One proton and five neutrons in the 0f7/2 shell with an attraction in J = 7 pairs alone: bounds on the lowest I = 1, T = 2 level

One proton and five neutrons occupy one j = 7/2 orbit, a finite basis of 16 states. In MeV,
H = −n₇,
where n_J counts the pairs of angular momentum J = 0, …, 7 (isospin 1 for even J, 0 for odd). The lowest level thus has as many J = 7 pairs as its quantum numbers permit. Bound E, the lowest of the three levels with total spin I = 1 and isospin T = 2.

Bounds are rounded outwards (lower ones down, upper ones up). Gaps and percentages come from the printed numbers.

⟨H⟩ depends only on the mean n_J ≥ 0, so minimizing it under any conditions that every state obeys bounds E from below. There are 6·5/2 = 15 pairs, so E ≥ 15·(−1) = −15. Written as a sum over pairs, T² fixes Y = n₀ + n₂ + n₄ + n₆ at T(T + 1)/2 + 3·6·4/8 = 12. Likewise I² fixes X = 2 n₁ + 6 n₂ + 12 n₃ + 20 n₄ + 30 n₅ + 42 n₆ + 56 n₇ at I(I + 1) + 6·4·j(j + 1) = 2 + 378 = 380. These sum rules give −3.00, at n₂ = 2, n₄ = 10 and n₇ = 3.

The square of the rank-k multipole operator (k = 2, …, 7) can't be negative. Recoupled into pairs, it is G_k = 6 + 2 Σ R_k(J) n_J ≥ 0, with R_k(J) = −8(−1)^J{7/2 7/2 J; 7/2 7/2 k} (a 6j symbol). The isovector one (k ≥ 1) is G′_k = 18 + 2 (Σ_(J even) − 3 Σ_(J odd)) R_k(J) n_J ≥ 0. The SO(5) quasi-spin Casimir gives n₀ = [(6 − v)(16 − v)/4 + t(t + 1) − 6]/8 at seniority v and reduced isospin t. State counting allows (v, t) = (2, 0) and (4, 1), with n₀ = 1 and 1/4, so 1/4 ≤ n₀ ≤ 1.

Of these 15 inequalities the minimum violates four. Each step imposes the violated one that raises the bound most. Bounds come from the unrounded minima.
1. G′₁ = 18 − (126 n₀ − 354 n₁ + 102 n₂ − 234 n₃ + 46 n₄ − 18 n₅ − 42 n₆ + 294 n₇)/63 is −6.54 there. Imposing G′₁ ≥ 0 gives E ≥ −2.53, at n₀ = 9/80, n₁ ≈ 0.477, n₄ = 951/80 and n₇ ≈ 2.52. In its place, G₅ (which was −0.72) would give no gain, G₆ (which was −2.0) would give no gain and n₀ ≥ 1/4 would give no gain.
2. G₅ = 6 − (6006 n₀ + 286 n₁ − 3146 n₂ + 78 n₃ + 2678 n₄ − 2178 n₅ + 742 n₆ − 98 n₇)/3003 is −4.79 there. Imposing G₅ ≥ 0 gains nothing, but moves the minimum to n₁ ≈ 0.477, n₂ ≈ 2.01, n₄ ≈ 8.81, n₆ ≈ 1.18 and n₇ ≈ 2.52.
3. G₆ = 6 + (858 n₀ − 286 n₁ − 286 n₂ + 442 n₃ − 286 n₄ + 106 n₅ − 22 n₆ + 2 n₇)/429 is −1.58 there. Imposing G₆ ≥ 0 gains nothing, but moves the minimum to n₀ ≈ 0.477, n₁ ≈ 0.477, n₂ ≈ 2.12, n₄ ≈ 7.72, n₆ ≈ 1.68 and n₇ ≈ 2.52.
Now all 15 hold. The linear program's multipliers give a certificate, in which no term after the first is negative in this sector. Using Σ n_J = 15,
H = −545/216 + (5/27) n₃ + (14/27) n₅ + (7/96) G′₁ + (59/108) (Y − 12) − (1/216) (X − 380) ≥ −545/216.
Leaving out one group at a time, the linear program falls to −3.00 without the G′_k, and can spare seniority, the even-rank G_k or the odd-rank G_k.

Trial states in this sector bound E from above. One of greatest G₂, with n_J ≈ 0.78, 0.73, 2.46, 0.73, 3.46, 0.88, 5.30, 0.65, gives E ≤ −0.65. The best I = 1, T = 2 vector in 41 determinants (30 ms), with n_J ≈ 0.26, 0.52, 2.26, 0.81, 5.34, 0.71, 4.14, 0.96, gives E ≤ −0.95. The best vector's excess of 1.58 MeV over −2.53 comes from the certificate's terms (multiplier times value in the unrounded state), led by (7/96)·14.3 for G′₁ (66%), (14/27)·0.712 for n₅ (23%) and (5/27)·0.808 for n₃ (9%). The other 2% is rounding.

For O of the form a†a†a† (T1) or a†a†a (T2), the three-body terms of O†O + OO† ≥ 0 cancel, which leaves 37 matrix conditions on the n_J, of size ≤ 8. Another minimum of the linear program violates eight, above all T2 at rank 9/2 and isospin 1/2. That one implies −35 n₀ + 136 n₁ − 32 n₂ + 164 n₃ + n₄ + 66 n₅ + 31 n₆ − 58 n₇ ≥ 0, where step 3 has −106, and this cut alone gives −2.19. With all 37, a minimum (uncertified) has n_J ≈ 1.00, 0.54, 3.49, 0.44, 3.44, 0.00, 4.07, 2.02.
conditions | E ≥ | gap | time
sum rules | −3.00 | 205% | <1 ms
linear program | −2.53 | 158% | <1 ms
+ T1 | −2.53 | 158% | 20 ms
+ T2 | −2.02 | 107% | 50 ms
Gaps to the upper bound are shares of the 1 MeV spread of the pair energies. So −2.02 ≤ E ≤ −0.95 MeV, with the lower bound from the T2 row, whose own certificate isn't printed.

For 6 nucleons and I = 1, each isospin has its own value of Y, and so its own two lower bounds and upper bound:
T | levels | linear program | + T1, T2 | E ≤
0 | 7 | −4.17 | −3.53 | −3.05
1 | 4 | −3.62 | −3.19 | −2.26
2 | 3 | −2.53 | −2.02 | −0.95
The best trial state has T = 0, but these figures don't exclude T = 1 as the lowest.